Temple's bound with a proved gap for a 12-site piece of the triangular lattice in the Hubbard model

The sites, with one orbital each, lie on a triangular grid:

   1   2   3   4
 5   6       7   8
   9  10  11
        12

The 19 nearest-neighbour bonds are 1–2–3–4, 5–6, 7–8, 9–10–11–12, 1–5, 1–6, 2–6, 3–7, 4–7, 4–8, 5–9, 6–9, 6–10, 7–11 and 10–12. The Hamiltonian is H = −Σ tᵢⱼhᵢⱼ + U Σ nᵢ↑nᵢ↓, where hᵢⱼ = Σσ (c†ᵢσ cⱼσ + h.c.) hops along a bond. The hopping tᵢⱼ is −0.5 on 10–12, and −1 on the other bonds, with U = 6.

With four electrons and total spin 1, this finite lattice model has 2,145 multiplets, with energies E₀ ≤ E₁ ≤ …. We bound E₀ from both sides, using only products of the Hamiltonian with vectors.

Bounds are rounded outwards: lower ones (including Temple's ρ) down, and upper ones (the mean energies) up. Differences and percentages come from the printed numbers.

Temple's inequality says that a state with mean energy m and variance σ² gives E₀ ≥ m − σ²/(ρ − m), provided that m < ρ ≤ E₁. It follows from ⟨(H − E₀)(H − ρ)⟩ ≥ 0. A Ritz value for E₁ is an upper bound, so it can't serve as ρ. But the repulsion is positive, so no level Eⱼ falls as U grows, and at U = 0 all are known. The one-electron levels are −2.2403, −1.6505, −1.6148, −1.5042, −1.0313, −0.5547, −0.2776, 0.2093, 0.8317, 1.7821, 2.6911 and 3.3593. Listing their occupations from the lowest up, the free triplets begin:

level | occupations | energy
E₀ | 211 | −7.7459
E₁ | 2101 | −7.6353
E₂ | 2011 | −7.5996
E₃ | 21001 | −7.1624
E₄ | 121 | −7.1561
E₅ | 20101 | −7.1267
E₆ | 112 | −7.1204
E₇ | 1201 | −7.0455
E₈ | 20011 | −7.0161
E₉–E₁₁ | 1111 | −7.0098
E₁₂ | 1021 | −6.9741
E₁₃ | 1102 | −6.8992
E₁₄ | 1012 | −6.8635
E₁₅ | 210001 | −6.6858

The free E₁ gives ρ = −7.636, but at U = 6 the best trial state has m = −7.117049, which is above it. So start from E₁₅ ≥ −6.686 and raise U in steps, with the start and the steps planned from the numerical low spectrum up to the final U. Eⱼ ≥ x means that at most j levels lie below x, so finding i of them in a window under x leaves at most j − i below the window, there and at all larger U. Residuals verify each value to 10⁻⁴ (0.09 s in all, without the planning).

U | known | eigenvalues found below that | conclusion
0.4 | E₁₅ ≥ −6.686 | −6.6983, −6.7365 | E₁₃ ≥ −6.737
0.9 | E₁₃ ≥ −6.737 | −6.7485, −6.7501, −6.7989, −6.8402, −6.8543, −6.8657, −6.9116, −6.9295, −6.9709, −6.9826 | E₃ ≥ −6.983
5.7 | E₃ ≥ −6.983 | −6.9890 | E₂ ≥ −6.990
6 | E₂ ≥ −6.990 | −7.0155 | E₁ ≥ −7.016

So ρ = −7.016 is valid at U = 6, whereas such a chain from E₁₃ or E₁₄ is estimated to end near −7.14 or −7.19. The trial states are Lanczos vectors grown from the free ground triplet, which has Σ⟨nᵢ↑nᵢ↓⟩ = 0.0042 + 0.0458 + 0.0511 + 0.0020 + 0.0245 + 0.0115 + 0.0549 + 0.0068 + 0.0047 + 0.0346 + 0.0521 + 0.0006 = 0.2928, and so m ≈ −7.7459 + 6×0.2928. The tridiagonal matrix begins with −5.99, 1.96, −1.00, 1.23, 0.55 on its diagonal and 2.73, 2.73, 3.52, 4.10 beside it. Lehmann's bound is Temple's for the vector of the same Krylov space that makes it highest. Widths are shares of the 1.13 that m gains in all.

Lanczos steps | m ≥ E₀ | σ² | ρ − m | Temple | width | Lehmann | width
0 | −5.988 | 7.45 | −1.028 | no bound | – | no bound | –
1 | −6.836 | 0.653 | −0.180 | no bound | – | no bound | –
2 | −6.960 | 0.284 | −0.056 | no bound | – | no bound | –
3 | −7.007 | 0.130 | −0.009 | no bound | – | no bound | –
4 | −7.03434 | 0.0873 | 0.01834 | −11.8 | 422% | −10.3 | 289%
6 | −7.0638 | 0.0430 | 0.0478 | −7.97 | 80% | −7.45 | 34%
8 | −7.078 | 0.0294 | 0.062 | −7.56 | 43% | −7.22 | 13%
10 | −7.087 | 0.0248 | 0.071 | −7.44 | 31% | −7.157 | 6.2%
12 | −7.096 | 0.0259 | 0.080 | −7.42 | 29% | −7.138 | 3.7%
15 | −7.1085 | 0.0161 | 0.0925 | −7.29 | 16% | −7.127 | 1.6%
20 | −7.1158 | 0.00217 | 0.0998 | −7.138 | 2.0% | −7.1201 | 0.38%
25 | −7.11679 | 0.000300 | 0.10079 | −7.1198 | 0.27% | −7.11753 | 0.065%
30 | −7.11694 | 0.000095 | 0.10094 | −7.11789 | 0.084% | −7.11710 | 0.014%
40 | −7.117049 | 0.0000092 | 0.101049 | −7.117141 | 0.0081% | −7.117054 | 0.00044%

Taking E₀ ≈ −7.117049, after 15 steps the upper bound is off by 0.0085 and Temple's by 0.17. The inequality allows the admixed states to sit at ρ, 0.101 above E₀, while their typical excitation energy σ²/(m − E₀) is 0.0161/0.0085 ≈ 1.9. Temple's last bound is −7.117141, and Lehmann's best gives −7.117054 ≤ E₀ ≤ −7.117049. This triplet is nondegenerate, with the next at least 0.101049 higher.